Cutting a 12-site piece of the triangular lattice into fragments: lower bounds in the Hubbard model

The sites, with one orbital each, lie on a triangular grid:

 1   2       3
   4   5   6   7
         8       9
      10  11  12

The 17 nearest-neighbour bonds are 1–2, 4–5–6–7, 10–11–12, 1–4, 2–4, 2–5, 3–6, 3–7, 5–8, 6–8, 7–9, 8–10, 8–11 and 9–12. The Hamiltonian is H = −t Σ hᵢⱼ + U Σ nᵢ↑nᵢ↓, where hᵢⱼ = Σσ (c†ᵢσ cⱼσ + h.c.) hops along a bond. Here t = −1 and U = 8, so energies are in units of |t|.

We bound E₀, the lowest energy of this finite lattice model with 13 electrons, using interacting pieces of at most five sites.

Bounds are rounded outwards (lower ones down, upper ones up). Gaps and percentages come from the printed numbers.

From above, the best determinant found gives 2.787 and a Lanczos vector of spin 1/2 over 731,808 determinants gives E₀ ≤ 0.811, with a hopping energy of −10.7. For a lower bound, put xᵢ = nᵢ − 1 and qᵢ = xᵢ²/2. Since Σxᵢ = 1, the on-site terms equal 8Σqᵢ + 4, and any multiple μ(Σxᵢ − 1) can be subtracted. If H is cut into pieces, E₀ is at least the sum of their lowest eigenvalues, each taken over all electron numbers N and spins S (Anderson's bound).

Start with the bonds. Each term is shared equally among those of the 17 pieces that contain it. Here μ = 3.6, which leaves a constant of 7.6. Like pieces share a row.

piece | how many | N, S | energy ≥
h₁₂ + 4q₁ + (8/3)q₂ − 1.8x₁ − 1.2x₂ | 6 | 2, 0 | −0.953
h₂₄ + (8/3)(q₂ + q₄) − 1.2(x₂ + x₄) | 1 | 2, 0 | −1.071
h₂₅ + (8/3)q₂ + 2q₅ − 1.2x₂ − 0.9x₅ | 4 | 2, 0 | −1.156
h₃₆ + 4q₃ + 2q₆ − 1.8x₃ − 0.9x₆ | 2 | 2, 0 | −1.042
h₅₆ + 2(q₅ + q₆) − 0.9(x₅ + x₆) | 3 | 2, 0 | −1.237
h₉,₁₂ + 4(q₉ + q₁₂) − 1.8(x₉ + x₁₂) | 1 | 2, 0 | −0.829

So E₀ ≥ 7.6 − 6×0.953 − 1.071 − 4×1.156 − 2×1.042 − 3×1.237 − 0.829 = −10.437. The pieces' ground states disagree: ⟨q₂⟩ is 0.094 in {1, 2} but 0.126 in {2, 5} (the symmetry-averaged trial state has 0.081). Moving a little of a term to the piece where it contributes the higher energy raises the sum.

The next table tunes the shares, then adds a free-electron piece that spans the whole graph (its minimum is −Σ|one-electron levels|), and then lets overlapping pieces trade terms Sᵢ·Sⱼ, xᵢxⱼ and longer hops that cancel in the sum. Each entry has its own tuned μ. A piece that lies inside a larger one is dropped.

pieces | how many | sites in each | equal | tuned | free piece | trades | gap/hopping energy | seconds
bonds | 17 | 2 | −10.29 | −10.13 | −6.04 | −6.04 | 64% | 1.0
stars (a site and its neighbours) | 8 | 3–5 | −1.56 | −0.17 | −0.17 | −0.08 | 8.3% | 2.2
connected triples | 25 | 3 | −5.23 | −1.80 | −1.79 | −1.71 | 24% | 2.9
connected sets of four | 40 | 4 | −4.90 | −0.32 | −0.32 | −0.24 | 9.8% | 8.8

For the stars, the three steps remove 59%, 0% and 4% of the equal shares' gap.

Here is a whole certificate on the stars, with the shares from the column “tuned” rounded. Here μ = 1.4, which leaves a constant of 5.4. Copies are images under the symmetries of H. A piece's slack is its mean in the symmetry-averaged trial state less its bound.

piece | copies | N, S | energy ≥ | slack
h₁₂ + h₁₄ + h₂₄ + 0.6(h₂₅ + h₄₅) + 8q₁ + 7.15(q₂ + q₄) + 0.85q₅ − 1.4x₁ − 1.3(x₂ + x₄) − 0.05x₅ | 1 | 4, 0 | −1.157 | 0.140
0.4(h₂₅ + h₄₅) + 0.45(h₅₆ + h₅₈) + 0.2h₆₈ + 0.85(q₂ + q₄) + 4.85q₅ + 1.2(q₆ + q₈) − 0.1(x₂ + x₄) − 1.15x₅ − 0.2(x₆ + x₈) | 1 | 6, 0 | −0.703 | 0.173
0.6h₃₆ + 0.25h₃₇ + 0.4(h₅₆ + h₆₇ + h₆₈) + 0.15h₅₈ + 3.35q₃ + 1.15q₅ + 4.35q₆ + 1.2q₇ + 1.05q₈ − 0.5x₃ − 0.1(x₅ + x₈) − 0.85x₆ + 0.05x₇ | 2 | 5, 3/2 | −0.698 | 0.120
0.4h₃₆ + 0.75h₃₇ + 0.6h₆₇ + 0.55h₇₉ + 4.65q₃ + 1.4q₆ + 6.1q₇ + 1.6q₉ − 0.9x₃ − 0.25x₆ − 1.15x₇ − 0.4x₉ | 2 | 4, 1 | −0.748 | 0.132
0.45h₇₉ + 0.5h₉,₁₂ + 0.7q₇ + 5.3q₉ + 1.1q₁₂ − 0.3(x₇ + x₁₂) − 0.7x₉ | 2 | 3, 1/2 | −0.432 | 0.105

So E₀ ≥ 5.4 − 1.157 − 0.703 − 2×0.698 − 2×0.748 − 2×0.432 = −0.216. The slacks of all copies add up to 1.027, which is this certificate's gap, and 26% of that lies in the piece on {3, 6, 7, 9} and its image. The best entry in the table of all the cuts gives −0.08 ≤ E₀ ≤ 0.811.